The transverse-field Ising model on a sawtooth chain of 5 triangles, at Γ = 4

With Pauli matrices on 11 sites, H = C − Γ Σ Xᵢ and C = Σ J ZᵢZⱼ over 15 bonds:
J = 2 on 2–3, 4–5, 7–8, 9–10
J = 1 on 1–3, 3–5, 5–6, 5–7, 6–7, 7–9, 9–11
J = −1 on 1–2, 3–4, 8–9, 10–11
Bound the lowest energy E₀.

Bounds are rounded outwards (lower ones down, upper ones up), and the values g(b) are rounded down before they are summed. Errors come from the printed bounds.

C is least, −17, in 6 configurations, such as {1,2,5,8,9} down, which frustrates 6–7. So −17 − 11×4 = −61 ≤ E₀ ≤ −44, the energy with every X = 1. Give each site half of its bonds' energy, of size at most ½Σ|J|. Xᵢ anticommutes with that, so E₀ ≥ −3×√(4² + 1²) − 4×√(4² + 1.5²) − 4×√(4² + 2.5²) ≥ −48.326.

No off-diagonal element is positive, so E₀ ≥ min Hψ/ψ over configurations, for any ψ > 0 (Barta). Take ψ = r^(C/2) with r = 0.882. If flipping site i raises C by 2bᵢ, then Hψ/ψ = Σ g(bᵢ) with g(b) = −b/2 − 4×0.882ᵇ, which is at least −4.636 at b = 5, −4.245 at 3, −4.112 at 2, −4.028 at 1, −4 at 0, −4.036 at −1, −4.142 at −2, −4.33 at −3, −4.995 at −5. The worst configuration at each value of C:
C | configurations | down spins of the worst | Hψ/ψ
−17 | 6 | {1,2,5,8,9} | 3g(5) + 5g(3) + 2g(2) + g(0) ≥ −47.357
−13 | 26 | {2,5,8,9} | 2g(5) + 5g(3) + g(2) + g(1) + g(0) + g(−2) ≥ −46.779
−11 | 48 | {1,2,5,9} | 2g(5) + 4g(3) + 2g(2) + g(0) + g(−1) + g(−3) ≥ −46.842
−9 | 44 | {1,3,4,7,10} | g(5) + 5g(3) + 2g(1) + g(0) + 2g(−2) ≥ −46.201
−7 | 160 | {1,2,8,9} | g(5) + 4g(3) + 2g(2) + g(1) + g(−1) + g(−2) + g(−5) ≥ −47.041
−5 | 180 | {1,2,5} | 2g(5) + 2g(3) + g(2) + 2g(0) + 2g(−1) + 2g(−3) ≥ −46.606
−3 | 192 | {2,8,9} | g(5) + 2g(3) + g(2) + 3g(1) + g(−1) + 2g(−2) + g(−5) ≥ −46.637
−1 | 350 | {3…9} | 4g(3) + 2g(2) + 2g(−1) + g(−2) + 2g(−5) ≥ −47.408
1 | 288 | {1,3,4,10} | 2g(3) + 4g(1) + g(−1) + 3g(−2) + g(−5) ≥ −46.059
3 | 242 | {1,3…9} | 2g(3) + g(2) + 2g(1) + 2g(−1) + 2g(−2) + 2g(−5) ≥ −47.004
5 | 272 | {1,2} | 2g(3) + g(2) + g(0) + 3g(−1) + g(−2) + g(−3) + 2g(−5) ≥ −47.172
7 | 144 | {2,10} | 4g(1) + 2g(−1) + 3g(−2) + 2g(−5) ≥ −46.6
9 | 64 | {2} | 2g(1) + g(0) + 3g(−1) + 2g(−2) + g(−3) + 2g(−5) ≥ −46.768
11 | 32 | {} | 2g(0) + 4g(−1) + g(−2) + 2g(−3) + 2g(−5) ≥ −46.936
So Barta's bound is E₀ ≥ −47.408.

The eigenvector certifies −45.87247 ≤ E₀ ≤ −45.87246. It has mean X ≈ 0.95, and weight ≈ 0.025 on the 6 minima of C. Optimized Barta and Rayleigh bounds, with sizes counted after symmetry, and errors from that upper end relative to the 1.87246 that it gains below −44:
  log ψ ∝ C (1 parameter): −47.384 (81%) and −45.851 (1.1%)
  a weight per bond (8 parameters): −46.629 (40%) and −45.857 (0.83%)
  + ZᵢZⱼ at distance 2 (16 parameters, 0.1 s): −46.077 (11%) and −45.87200 (0.025%)
  + all ZᵢZⱼ (30 parameters, 0.2 s): −46.012 (7.5%) and −45.87225 (0.011%)
  + any function of each bᵢ (36 parameters, 0.3 s): −45.897 (1.3%) and −45.87245 (<0.01%)
Minimizing ⟨H⟩ subject only to ⟨O†O⟩ ≥ 0 needs no enumeration. It gives −45.928 (3.0%; 96 moments) with O spanned by 1 and single Paulis, −45.928 (3.0%; 204 moments) with bond ZZ too and −45.87256 (<0.01%; 1283 moments, 1 s) with all bond strings.

The two simple lower bounds at other fields, each retuned, with wC shared out among the sites and the rest bounded by C's minimum:
Γ | w | anticommutation ≥ | r | Barta ≥ | E₀ ≤
0.25 | 0.3 | −18.30 | 0.511 | −17.58 | −17.35
1 | 1 | −22.23 | 0.69 | −21.07 | −19.64
3 | 1 | −38.53 | 0.8492 | −37.49 | −35.59
10 | 1 | −111.83 | 0.9505 | −111.31 | −110.70